BH₄⁸⁺ as a bow tie: a two-sided bound from Temple's inequality, with the next level bounded by Sturmians

An electron moves around these fixed nuclei, with positions (x, y, z) in bohr:
  1: charge 5 at (0, 0, 0)
  2: charge 1 at (0.174, 0.08, 0)
  3: charge 1 at (0.174, −0.08, 0)
  4: charge 1 at (−0.174, 0.08, 0)
  5: charge 1 at (−0.174, −0.08, 0)
E is the ground-state energy. In atomic units, without the constant repulsion between the nuclei, H = −∇²/2 + V, where V is the sum over the nuclei of −(charge)/(distance from the nucleus). Write Δ for ∇².
A variational calculation with many Gaussians gives E ≈ −28.748 (computed). It guides the search, but the proof does not rely on it. The task is to bound E from both sides, without a basis set. Proved bounds are rounded outwards at each step, and the window comes from the printed bounds.

Let E₁ be the next level among states that are even in x, y and z, as the lowest one is. On these states (H − E)(H − E₁) ≥ 0, as no level lies between. For a trial state with mean ⟨H⟩ < E₁ and variance σ² = ⟨H²⟩ − ⟨H⟩², that gives
  ⟨H⟩ − σ²/(E₁ − ⟨H⟩) ≤ E ≤ ⟨H⟩ (Temple's inequality).
E₁ may be replaced by a proved lower bound that is still above ⟨H⟩, but not by a variational estimate, which is too high. So first bound E₁ from below.

Let T = (k² − ∇²)/2. By the Birman–Schwinger principle, H has as many levels below −k²/2 as −kT⁻¹V has eigenvalues above k. For one nucleus of charge Z, that operator's eigenvalues are Z/n, and its eigenfunctions are the Sturmians of shell n, which are hydrogen-like orbitals that all have the exponent k. Keep the shells n ≤ N on each nucleus, and raise its other eigenvalues to Z/(N + 1). In the inner product ⟨f|T|g⟩, that gives
  −kT⁻¹V ≤ C + F,
where the number C is the sum of Z/(N + 1) over the nuclei, and F is the sum of Z(1/n − 1/(N + 1)) times the projection on each shell that is kept. F has finite rank, so its eigenvalues are those of a small matrix of the Sturmians' overlaps. These are polynomials times exponentials, such as (1 + kR) exp(−kR) for two 1s Sturmians a distance R apart. If C plus F's second largest eigenvalue on these states is at most k, then E₁ ≥ −k²/2. Each step tries one more shell on each group of nuclei, up to N = 3, and keeps the best if it gains enough. Here are the smallest such k, rounded up, as shells are added, where N is listed for the groups of nuclei {1} and {2, 3, 4, 5}:
  N | size of the matrix | C | k | F's two largest eigenvalues | −k²/2, rounded down
  1, 1 | 2 | 4.500 | 4.64 | 3.775, 0.135 | −10.8
  2, 1 | 3 | 3.667 | 4.57 | 4.615, 0.899 | −10.5
  1, 2 | 5 | 3.833 | 4.28 | 4.461, 0.439 | −9.2 (kept)
One more step, not shown, raises the bound by less than 5% of its distance from the computed E, so it is not kept. At k = 4.28, the condition was verified in interval arithmetic, which proves E₁ ≥ −9.2.

Terms that are alike share a coefficient, and are written as sums:
  Σ is over all the nuclei
  Σ_A is over nucleus 1
  Σ_B is over nuclei 2, 3, 4 and 5
  Σ_K is over the pairs (2, 3) and (4, 5), 0.16 apart
  Σ_L is over the pairs (1, 2), (1, 3), (1, 4) and (1, 5), 0.19 apart
Inside a sum, a is the electron's distance from the first nucleus and b from the second. So |∇a| = 1 and Δa = 2/a, and c = ∇a·∇b is the cosine of the angle between the directions to the two nuclei. Also r² = x² + y² + z².

Now take ψ = P, with P a combination of Slater-like functions, so that Hψ = VP − ΔP/2. The variance is the mean square of Hψ/ψ − ⟨H⟩, the deviation of the local energy. The tables of regions show where that is large, but do not steer the search. Each round scans a fixed list of functions, with exponents and constants sized from the variational calculation, skipping any that are nearly combinations of those in use. Of the candidates that do not raise ⟨H⟩ too far, it keeps the one that gives the least σ². The others shown are sampled afterwards, favouring a low σ² or ⟨H⟩ but leaving out near-ties with the one kept. These rounds are only computed, and the last state is then treated rigorously.

Using the computed E, draw an exponent at random near 0.9√(−2E), and round it. Start with equal orbitals on all the nuclei, P = Σ(exp(−6.8a)).
Then ⟨H⟩ ≈ −26.5 and σ² ≈ 330. Temple's correction is about 330/17 ≈ 19.

Round 1. The variance comes from these regions:
  region | probability | share of σ² | mean deviation there
  within 0.05 of nucleus 1 | 1% | 15% | −60
  within 0.05 of nucleus 2, 3, 4 or 5 | 3% | 54% | 60
  in between | 81% | 31% | −1
  over 0.3 from every nucleus | 15% | under 0.5% | within ±0.05
Some of the candidates have these Laplacians:
  f = Σ_B(exp(−6.8a)/(0.5 + a)), Δf = Σ_B((−13.6/(a(0.5 + a)) + 46.24/(0.5 + a) − 2/(a(0.5 + a)²) + 13.6/(0.5 + a)² + 2/(0.5 + a)³) exp(−6.8a)).
  f = exp(−6.8√(0.1 + r²)), Δf = (46.24r²/(0.1 + r²) + 6.8r²/((0.1 + r²)√(0.1 + r²)) − 20.4/√(0.1 + r²)) exp(−6.8√(0.1 + r²)).
  f = y² exp(−10√(0.1 + r²)), Δf = (2 + 100r²y²/(0.1 + r²) + 10r²y²/((0.1 + r²)√(0.1 + r²)) − 70y²/√(0.1 + r²)) exp(−10√(0.1 + r²)).
  f = Σ_L(exp(−5.44a − 1.36b)), Δf = Σ_L((−10.88/a − 2.72/b + 1.8496(17 + 8c)) exp(−5.44a − 1.36b)).
With the coefficients that minimize σ² for each of the 90 candidates, the results include:
  function | its coefficient | ⟨H⟩ | σ²
  Σ_B(exp(−6.8a)/(0.5 + a)) | −0.38 | −27.664 | 46.4
  exp(−6.8√(0.1 + r²)) | 24 | −26.718 | 164
  y² exp(−10√(0.1 + r²)) | 340 | −25.234 | 288
  Σ_L(exp(−5.44a − 1.36b)) | 5.9 | −28.718 | 2.15
Keep Σ_L(exp(−5.44a − 1.36b)). Rounded, P = Σ(exp(−6.8a)) + 6 Σ_L(exp(−5.44a − 1.36b)).
Then ⟨H⟩ ≈ −28.72 and σ² ≈ 2.2. Temple's correction is about 2.2/20 ≈ 0.11.

Round 2. The variance comes from these regions:
  region | probability | share of σ² | mean deviation there
  within 0.05 of nucleus 1 | 2% | 39% | 4
  within 0.05 of nucleus 2, 3, 4 or 5 | 2% | 11% | 1.1
  in between | 83% | 32% | −0.4
  over 0.3 from every nucleus | 13% | 18% | 1.6
Some of the candidates have these Laplacians:
  f = Σ_K(ab exp(−5a − 5b)), Δf = Σ_K((2a/b + 2b/a − 10a(2 + c) − 10b(2 + c) + 2c + 50ab(1 + c)) exp(−5a − 5b)).
  f = y² exp(−6.8√(0.05 + r²))/(0.05 + r²), Δf = (2/(0.05 + r²) − 47.6y²/((0.05 + r²)√(0.05 + r²)) − 14y²/(0.05 + r²)² + 46.24r²y²/(0.05 + r²)² + 34r²y²/((0.05 + r²)²√(0.05 + r²)) + 8r²y²/(0.05 + r²)³) exp(−6.8√(0.05 + r²)).
  f = Σ_L(ab exp(−10a − 10b)), Δf = Σ_L((2a/b + 2b/a − 20a(2 + c) − 20b(2 + c) + 2c + 200ab(1 + c)) exp(−10a − 10b)).
  f = exp(−10√(0.05 + r²)), Δf = (100r²/(0.05 + r²) + 10r²/((0.05 + r²)√(0.05 + r²)) − 30/√(0.05 + r²)) exp(−10√(0.05 + r²)).
  f = Σ_A(exp(−6.8a)/(0.5 + a)), Δf = Σ_A((−13.6/(a(0.5 + a)) + 46.24/(0.5 + a) − 2/(a(0.5 + a)²) + 13.6/(0.5 + a)² + 2/(0.5 + a)³) exp(−6.8a)).
  f = r² exp(−6.8√(0.05 + r²)), Δf = (6 + 46.24r⁴/(0.05 + r²) + 6.8r⁴/((0.05 + r²)√(0.05 + r²)) − 47.6r²/√(0.05 + r²)) exp(−6.8√(0.05 + r²)).
  f = z² exp(−6.8√(0.05 + r²))/(0.05 + r²), Δf = (2/(0.05 + r²) − 47.6z²/((0.05 + r²)√(0.05 + r²)) − 14z²/(0.05 + r²)² + 46.24r²z²/(0.05 + r²)² + 34r²z²/((0.05 + r²)²√(0.05 + r²)) + 8r²z²/(0.05 + r²)³) exp(−6.8√(0.05 + r²)).
With the coefficients that minimize σ² for each of the 88 candidates, the results include:
  function | its coefficient | ⟨H⟩ | σ²
  Σ_K(ab exp(−5a − 5b)) | 7.0 | −28.707 | 2.06
  y² exp(−6.8√(0.05 + r²))/(0.05 + r²) | no gain (meaning under about 1%)
  Σ_L(ab exp(−10a − 10b)) | 54 | −28.727 | 0.682
  exp(−10√(0.05 + r²)) | 11 | −28.733 | 0.529
  Σ_A(exp(−6.8a)/(0.5 + a)) | −1.1 | −28.713 | 1.03
  r² exp(−6.8√(0.05 + r²)) | −14 | −28.744 | 1.63
  z² exp(−6.8√(0.05 + r²))/(0.05 + r²) | no gain
Keep exp(−10√(0.05 + r²)). Rounded, P = Σ(exp(−6.8a)) + 6.4 Σ_L(exp(−5.44a − 1.36b)) + 11 exp(−10√(0.05 + r²)).
Then ⟨H⟩ ≈ −28.733 and σ² ≈ 0.53. Temple's correction is about 0.53/20 ≈ 0.027.
One more round finds a smaller σ², but it is below the search's preset floor on σ², so that state is not kept, and the search stops.

For the last state kept, integration with interval arithmetic on boxes, with separate bounds at the nuclei and far away, gives −28.7360 ≤ ⟨H⟩ ≤ −28.7305 and σ² ≤ 0.536. Temple's correction is at most 0.536/19.5 ≤ 0.0275, which proves −28.7635 ≤ E ≤ −28.7305, a window of 0.033.